Carrying a lower bound's operators from one geometry to the next: 6 electrons in 5 orbitals of triplet oxyallyl with the three bonds at C4 each 24° out of plane

Triplet oxyallyl (C₃H₄O, SMILES O=C([CH2])[CH2], with its heavy atoms numbered from the left), with the three bonds at C4 each 24° out of plane. Bond lengths in Å: C2–C4 1.43. We keep 6 electrons in 5 localized ROHF/6-31G* orbitals of the triplet, and freeze the other 24. Filled in the mean field: 1 = σ(C2–C4), 2 = p(O). Half filled: 3 = sp(C4), 4 = p(O) − p(C3). Empty: 5 = σ*(C2–C4).

Let a_p and b_p remove an up and a down electron from orbital p, and E_pq = a_p†a_q + b_p†b_q. Then H = Σ h_pq E_pq + ½ Σ (pq|rs) (E_pq E_rs − δ_qr E_ps) is defined by these rounded integrals, with h_pq = h_qp and (pq|rs) = (qp|rs) = (rs|pq). Any others are set to zero. That can drop small repulsion integrals, apart from their mean field, which we add to h. With that and the rounding, this H is only a model of the active space. Energies are in millihartree.
h11 = −2908, h22 = −2373, h33 = −2046, h44 = −1707, h55 = −1776, h12 = 61, h13 = 19, h14 = 8, h15 = −66, h23 = −4, h25 = 13, h34 = −96, h35 = 87, h45 = −2
(11|11) = 749, (11|22) = 304, (11|33) = 463, (11|44) = 274, (11|55) = 659, (22|22) = 757, (22|33) = 249, (22|44) = 280, (22|55) = 316, (33|33) = 552, (33|44) = 210, (33|55) = 458, (44|44) = 481, (44|55) = 274, (55|55) = 638
(12|12) = 4, (13|13) = 38, (15|15) = 146, (23|23) = 4, (24|24) = 5, (25|25) = 14, (34|34) = 7, (35|35) = 30
(11|12) = 15, (11|13) = −20, (11|14) = −6, (11|15) = 10, (11|23) = 7, (11|25) = −34, (11|35) = −30, (11|45) = 2, (22|12) = −16, (22|13) = −10, (22|15) = 46, (22|23) = −18, (22|25) = 59, (22|34) = 43, (22|35) = −20, (22|45) = −2, (33|12) = 15, (33|13) = 30, (33|14) = −6, (33|15) = −83, (33|23) = 13, (33|25) = −20, (33|34) = −12, (33|35) = 5, (33|45) = 2, (44|12) = −2, (44|13) = −9, (44|14) = 4, (44|15) = 38, (44|23) = −3, (44|34) = −9, (44|35) = −14, (55|12) = 11, (55|13) = −21, (55|14) = −6, (55|15) = 10, (55|23) = 6, (55|25) = −31, (55|35) = −17
(12|13) = 2, (12|15) = −15, (12|25) = −2, (12|34) = −2, (13|15) = −23, (13|23) = 5, (13|34) = −3, (13|35) = −16, (13|45) = 3, (14|15) = 2, (15|23) = −4, (15|25) = 6, (15|34) = 9, (15|35) = −21, (15|45) = −2, (23|24) = 3, (23|25) = −4, (23|34) = −2, (23|35) = −2, (25|34) = 6, (34|35) = −2

E₀ is the lowest energy of this finite-basis H for 6 electrons with total spin 1. ⟨H⟩ is linear in the moments γ_pq = ⟨E_pq⟩ and Γ(pq|rs) = ⟨E_pq E_rs⟩ − δ_qr γ_ps, the spin-free one- and two-electron reduced density matrices (RDMs). As H is real, we can take the state to be real, with γ_pq = γ_qp and Γ(pq|rs) = Γ(rs|pq) = Γ(qp|sr). Minimizing ⟨H⟩ over all values of the moments that meet a chosen set of necessary conditions is a semidefinite program, and gives a lower bound (the variational 2-RDM method, or bootstrap).

Our operators are the excitations E_pq, the triplet excitations M_pq = √6 b_p†a_q, the singlet pairs S_pq = b_q a_p + b_p a_q, the triplet pairs T_pq = √6 a_q a_p, the hole pairs S† and T†, and c_p = √2 a_p and c†. The square roots only clear fractions. Averaging a state over all directions of its spin leaves γ and Γ unchanged, so we always do so, for trial states too. Then γ and Γ determine the averages of our operators' products.

The N-representability conditions that we impose are:
- Sum rules, two for the number of electrons and one for the total spin: Σ γ_pp = 6, Σ_r Γ(pq|rr) = 5γ_pq and Σ Γ(pq|qp) = −10.
- Box bounds: 0 ≤ γ_pp ≤ 2, 0 ≤ Γ(pp|qq) ≤ 4, and any other γ is within ±1 and Γ within ±2.
- ⟨A†A⟩ ≥ 0 for each single operator A above.
- The square O†O has ⟨O†O⟩ ≥ 0 for every real combination O of the operators in a chosen basis, so that their moment matrix ⟨A†B⟩ is positive semidefinite. It has a block for each type of operator, and the constant 1 counts as type E. Complete blocks give the P (S, T), Q (S†, T†) and G (E, M) conditions.

This H is small enough to diagonalize, so we do that first. To make a trial state, we take the main kets of the exact lowest state, and optimize and round their amplitudes. This trial state, which we don't normalize, gives an upper bound. In its kets, pq creates the singlet pair a_p†b_q† + a_q†b_p†, pp creates a_p†b_p†, and a lone p creates a_p†.
ψ = 500|11 22 3 4⟩ − 34|22 55 3 4⟩ − 9|13 22 4 5⟩ + 8|22 33 4 5⟩ − 6|22 55 1 4⟩ + 4|15 22 3 4⟩ − 3|11 55 3 4⟩ + 3|12 55 3 4⟩
Its energy is U ≈ −8924.060, and its correlation energy, counted from its first ket, is 11.1. The orbitals hold 1.99, 2.00, 1.00, 1.00 and 0.01 electrons. By the gap we mean U minus the lower bound, and by a gain or loss a rise or fall of the lower bound. We also solve with complete blocks beforehand, and use that bound and E₀ to judge our progress and decide when to stop.

We start from 60 operators, and add 10 by a quick search that, after each solve, takes the candidate with the highest estimated gain per operator. That gives this basis:
Complete blocks: M, S, T, T†
Block E: 1, E13, E15, E23, E33, E44, E51
Block S†: S11†, S33†, S55†
The bound is then −8941.46.

At each step we look for single operators or small groups that would rule out the current minimizer, and shortlist them, mainly by cheap estimates that use ψ. We try each candidate by solving again, and keep the one that raises the bound most per operator. Those that we show or work through are picked afterwards: the winner, and a sample that favours large gains and violations. Choices are made before rounding, and ties or very near ties are broken arbitrarily. Gains, losses and computed bounds follow from the rounded gaps, so a very small gain or loss shows as zero. Moments, matrix entries, weights and other diagnostics are each rounded from unrounded values, so they can disagree in the last digits, or show as zero when small. Numbers are computed in floating point unless they are called proved. Proved bounds are rounded outwards, and the windows between them come from the printed numbers, as do percentages. By the minimizer we mean the optimal moments, taken near their analytic centre if they aren't unique.

In tables, O combines the new operators, and perhaps some already in the basis, so that its square has a negative average at the minimizer.

Steps 1 to 6, showing only what we keep:
step | gap | add | O | ⟨O†O⟩ | in ψ | gain
1 | 17.40 | E22 | E23 − 0.7 E44 + 0.6 E33 − 0.5 E22 + 1 | −0.038 | 0.010 | 2.83
2 | 14.57 | E25 | E25 − 0.7 E33 + 0.7 E44 | −0.36 | <0.001 | 3.05
3 | 11.52 | E34 | E15 + 0.9 E34 | −0.22 | 0.010 | 3.49
4 | 8.03 | E43 | E15 + 0.9 E43 | −0.23 | 0.010 | 2.70
5 | 5.33 | E14 | E14 − 0.7 E33 + 0.7 E44 | −0.22 | 0.005 | 1.26
6 | 4.07 | S12† | S12† + S33† | −0.32 | 0.001 | 0.79

The dual solution is a certificate: it writes ⟨H⟩ as the bound plus nonnegative terms, such as weighted squares. A term's slack is its value in ψ, so the slacks add up to the gap and show where the bound, or ψ, falls short. In a tight certificate, an operator's square can therefore have a large weight only if the operator nearly annihilates ψ. A certificate's split into squares isn't unique, so squares that we quote in different places can come from different splits. If a square averages to −v at the minimizer, forcing it up to zero should raise the bound by about kv²/2, where k is its stiffness. A new operator often gains more than that, since it allows other squares too. One extra solve gives the stiffness of every square: 1/k = gᵀ(∇²Φ)⁻¹g, where g is the gradient of that average with respect to the independent moments, and Φ = −μ Σ log det is the interior-point solver's barrier, summed over the blocks and scalar inequalities, at the central path's point with μ = gap/200.

Step 7. The gap is 3.28. We try 27 candidates, and show 7.
Slack in each block or other part of the certificate, leaving out any that rounds to zero: single operators 0.40, E 0.33, M 1.46, S 0.70, S† 0.08, T 0.08, T† 0.23.
Terms with most slack, taking at most one from each block: the square of M15 + 0.22 M55 − 0.17 M35 − 0.14 M11 + … with weight 130 has 0.6; the square of S55 − 0.97 S35 + 0.83 S15 + 0.12 S25 + … with weight 52 has 0.5; the square of S13† with weight 43 has 0.24.
The off-diagonal moments that lower the minimizer's energy most, relative to ψ, are γ34 = 0.009 (0.000 in ψ; coefficient −192 in ⟨H⟩, counting every term with this moment), Γ(15|15) = −0.147 (−0.135 in ψ; coefficient 146 in ⟨H⟩) and Γ(13|35) = 0.07 (0.03 in ψ; coefficient −32 in ⟨H⟩).
add | lowest eigenvector of the enlarged matrix | eigenvalue −v | eigenvector's square in ψ | k | kv²/2 | gain
E21 | 0.6 E21 + 0.5 E33 − 0.4 E34 + 0.2 E23 + … | −0.0091 | 0.00076 | 1500 | 0.06 | 0.13
E24, E32, E42 | 0.6 E24 + 0.6 E23 − 0.4 E15 + 0.2 E44 + … | −0.031 | 0.028 | 230 | 0.11 | 0.70
E32 | 0.7 E15 − 0.6 E23 − 0.3 E14 − 0.1 E32 + … | −0.014 | 0.017 | 1300 | 0.13 | 0.35
E45 | 0.7 E45 + 0.4 E13 + 0.4 E33 − 0.4 E43 + … | −0.023 | 0.0039 | 570 | 0.15 | 0.14
S14† | 0.7 S14† + 0.7 S33† + 0.1 S11† + 0.08 S12† + … | −0.013 | 0.0028 | 520 | 0.04 | 0.05
S22† | 0.7 S22† + 0.7 S33† + … | −0.14 | 0.001 | 42 | 0.41 | 0.56
S22†, S34†, S44† | 0.7 S22† + 0.4 S44† + 0.4 S34† + 0.4 S33† + … | −0.26 | 0.001 | 28 | 0.95 | 1.12
We keep S22†, which puts a singlet pair into p(O). Since S22† puts an electron into the nearly full p(O), it nearly annihilates ψ, and its square averages to only 0.0001 there. The new certificate has S22† in the square of S22† − 0.06 S12† + 0.015 S55† + …, with weight 130, and its cross terms with S22† supply 7.6 of the coefficient 14 of Γ(25|25) in ⟨H⟩.

Steps 8 to 12, showing only what we keep:
step | gap | add | O | ⟨O†O⟩ | in ψ | gain
8 | 2.723 | S44† | S22† + S44† | −0.28 | <0.001 | 0.400
9 | 2.323 | E35 | E35 − 0.9 E14 | −0.0094 | 0.010 | 0.265
10 | 2.058 | E12 | E12 + 0.8 E33 − 0.8 E44 | −0.020 | 0.011 | 0.275
11 | 1.783 | E32 | E15 − 0.1 E32 + 0.07 E51 | −0.0038 | 0.010 | 0.212
12 | 1.571 | S35† | S22† − 0.1 S35† | −0.0045 | 0.010 | 0.180

With 12 operators added, the gap is 1.391. We stop here, and accept this gap against the 0.719 that complete blocks would leave. We try removing each operator in turn, and drop 23 that add little. We keep these, with a gap of 1.457:
Block E: all but E11, E21, E24, E31, E41, E42, E45, E52, E53, E54 and E55
Block M: all but M14, M43 and M44
Block S: all but S12, S14, S23 and S24
Block S†: S11†, S12†, S22†, S33†, S35†, S44†, S55†
Block T†: T15†, T23†, T24†, T25†

The sum-of-squares certificate for the conditions that we chose, rounded to rational numbers and verified in exact arithmetic, proves E₀ ≥ −8925.518. These are some of its main squares:
weight | operator | slack
319 | E44 + 0.82 E22 + 0.51 E33 − 3.15 + … | 0.09
274 | M15 − 0.07 M51 − 0.07 M13 − 0.07 M55 + … | 0.27
117 | E15 − 0.61 E33 − 0.4 E13 + 0.5 + … | 0.12
19 | S55 + 0.58 S35 + 0.34 S33 − 0.11 S45 + … | 0.04
To see why M15 and M51 go together, note that M15|22 55 3 4⟩ = −M51|11 22 3 4⟩. These kets have amplitudes −34 and 500 in ψ, so they cancel in M15 − 0.068 M51. Its square averages to 0.0024 in ψ, against 0.030 for M15 alone.
Since E15 puts an electron into the nearly full σ(C2–C4), it nearly annihilates ψ, and its square averages to only 0.010 there.

With the trial state, we have proved −8925.518 ≤ E₀ ≤ −8924.060, a window of 1.458, or 13% of ψ's correlation energy. Our earlier diagonalization gave E₀ ≈ −8924.153, so the lower bound is off by 1.365 and the upper by 0.093.

The next geometry: 6 electrons in 5 orbitals of triplet oxyallyl with the three bonds at C4 each 8° out of plane. The orbitals are now 1 = σ(C2–C4), 2 = p(O), 3 = p(C4), 4 = p(O) − p(C3), 5 = σ*(C2–C4). We number each geometry's orbitals to match the last as well as we can, by their names, integrals and mean-field density, and carry each operator over by those numbers. H now has these integrals:
h11 = −2920, h22 = −2396, h33 = −2055, h44 = −1708, h55 = −1789, h12 = 62, h13 = −7, h14 = 1, h15 = −77, h23 = 3, h25 = 9, h34 = 120, h35 = −37
(11|11) = 751, (11|22) = 303, (11|33) = 470, (11|44) = 273, (11|55) = 665, (22|22) = 757, (22|33) = 274, (22|44) = 280, (22|55) = 319, (33|33) = 494, (33|44) = 220, (33|55) = 458, (44|44) = 482, (44|55) = 276, (55|55) = 646
(12|12) = 4, (13|13) = 42, (15|15) = 148, (23|23) = 5, (24|24) = 5, (25|25) = 14, (34|34) = 11, (35|35) = 25
(11|12) = 16, (11|13) = 8, (11|15) = 10, (11|23) = −2, (11|25) = −34, (11|34) = 4, (11|35) = 11, (22|12) = −16, (22|13) = 4, (22|15) = 46, (22|23) = 6, (22|25) = 60, (22|34) = −55, (22|35) = 9, (33|12) = 13, (33|13) = −13, (33|14) = −2, (33|15) = −75, (33|23) = −4, (33|25) = −17, (33|34) = 10, (33|35) = 2, (44|12) = −2, (44|13) = 3, (44|15) = 38, (44|34) = 10, (44|35) = 6, (55|12) = 11, (55|13) = 10, (55|15) = 15, (55|23) = −2, (55|25) = −31, (55|34) = 3, (55|35) = 7
(12|15) = −14, (12|25) = −2, (12|34) = 3, (13|15) = 9, (13|23) = 4, (13|34) = −2, (13|35) = −23, (13|45) = −4, (14|35) = −2, (15|25) = 6, (15|34) = −12, (15|35) = 10, (23|24) = −4, (23|35) = −2, (25|34) = −8

As before, we first diagonalize H, solve with complete blocks, and make a trial state:
ψ = 200|11 22 3 4⟩ − 14|22 55 3 4⟩ − 5|13 22 4 5⟩ + 2|15 22 3 4⟩ − |11 55 3 4⟩ + |12 55 3 4⟩ + |22 55 1 4⟩
Its energy is U ≈ −8943.053, and its correlation energy, counted from its first ket, is 11.1. The orbitals hold 1.99, 2.00, 1.00, 1.00 and 0.01 electrons.

With the same 59 operators, the bound is −8945.250 and the gap is 2.197. This is what removing some of them would lose, for the last H and for this one:
operator | loss before | loss now
E22 | 6.85 | 5.43
E33 | 1.85 | 1.57
E34 | 4.11 | 5.23
M33 | 2.92 | 3.94
M55 | 0.219 | 0.172
S44 | 0.103 | 0.133
S55 | 1.59 | 1.23
T25† | 0.128 | 0.106

Step 1. The gap is 2.197. We try 35 candidates, and show 6.
Terms with most slack: the square of M15 − 0.23 M55 − 0.11 M11 + 0.1 M25 + … with weight 232 has 0.40; the square of S45 + 0.48 S35 − 0.44 S55 − 0.16 S13 + … with weight 16 has 0.39; the square of S13† with weight 44 has 0.29.
Off the diagonal, the energy is lowered most by Γ(11|25) = 0.018 (0.000 in ψ; coefficient −68 in ⟨H⟩), γ34 = −0.005 (0.000 in ψ; coefficient 240 in ⟨H⟩), Γ(13|35) = 0.064 (0.042 in ψ; coefficient −46 in ⟨H⟩) and Γ(15|15) = −0.145 (−0.139 in ψ; coefficient 148 in ⟨H⟩).
add | eigenvector | −v | in ψ | k | kv²/2 | gain
M14 | 0.7 M14 − 0.7 M24 − 0.2 M21 + 0.03 M53 + … | −0.55 | 0.012 | 0.014 | 0.002 | 0.026
M43 | 0.8 M15 − 0.5 M24 − 0.2 M25 + 0.1 M43 + … | −0.038 | 0.040 | 0.75 | 0.001 | 0.398
M44 | 0.6 M21 + 0.6 M12 − 0.4 M44 + 0.1 M33 + … | −0.66 | 0.45 | 0.0030 | 0.001 | 0.008
S14, S24 | 0.7 S44 − 0.4 S45 + 0.4 S34 − 0.1 S55 + … | −0.012 | 0.031 | 10 | 0.001 | 0.031
S23† | 0.7 S23† + 0.7 S44† − 0.03 S33† + … | −0.10 | <0.001 | 0.031 | <0.001 | 0.039
S34† | 0.7 S22† − 0.7 S34† + 0.08 S12† + … | −0.11 | 0.001 | 48 | 0.29 | 0.274
We keep M43, which moves an electron from p(C4) to p(O) − p(C3) and flips its spin.

With 1 operator added, the gap is 1.799. We stop here, and accept this gap against the 0.986 that complete blocks would leave. We try removing each operator in turn, and drop E32, M35, M41, M45, M54, S45 and S35†, which add little. The gap is then 1.924.

The sum-of-squares certificate for the conditions that we chose, rounded to rational numbers and verified in exact arithmetic, proves E₀ ≥ −8944.977. These are some of its main squares:
weight | operator | slack
282 | M15 − 0.16 M55 − 0.1 M11 − 0.07 M51 + … | 0.44
276 | E44 + 0.94 E22 + 0.65 E33 − 3.53 + … | 0.06
90 | E15 − 0.65 E33 + 0.21 E13 + 0.73 + … | 0.03
11 | S11† − 0.78 S12† + 0.07 S55† | 0.0003
Note that M15|22 55 3 4⟩ = −M51|11 22 3 4⟩. These kets have amplitudes −14 and 200 in ψ, so they cancel in M15 − 0.07 M51. Its square averages to 0.0021 in ψ, against 0.031 for M15 alone.

With the trial state, we have proved −8944.977 ≤ E₀ ≤ −8943.053, a window of 1.924, or 17% of ψ's correlation energy. Our earlier diagonalization gave E₀ ≈ −8943.198, so the lower bound is off by 1.779 and the upper by 0.145.

Here is a summary, with the gap that each H has if we give it the final basis, or complete blocks:
angle out of plane at C4 in degrees | gap at first | added | dropped | kept | gap then | with the final basis | with complete blocks
24 | 17.40 | 12 | 23 | 59 | 1.457 | 34.7 | 0.719
8 | 2.197 | 1 | 7 | 53 | 1.924 | 1.924 | 0.986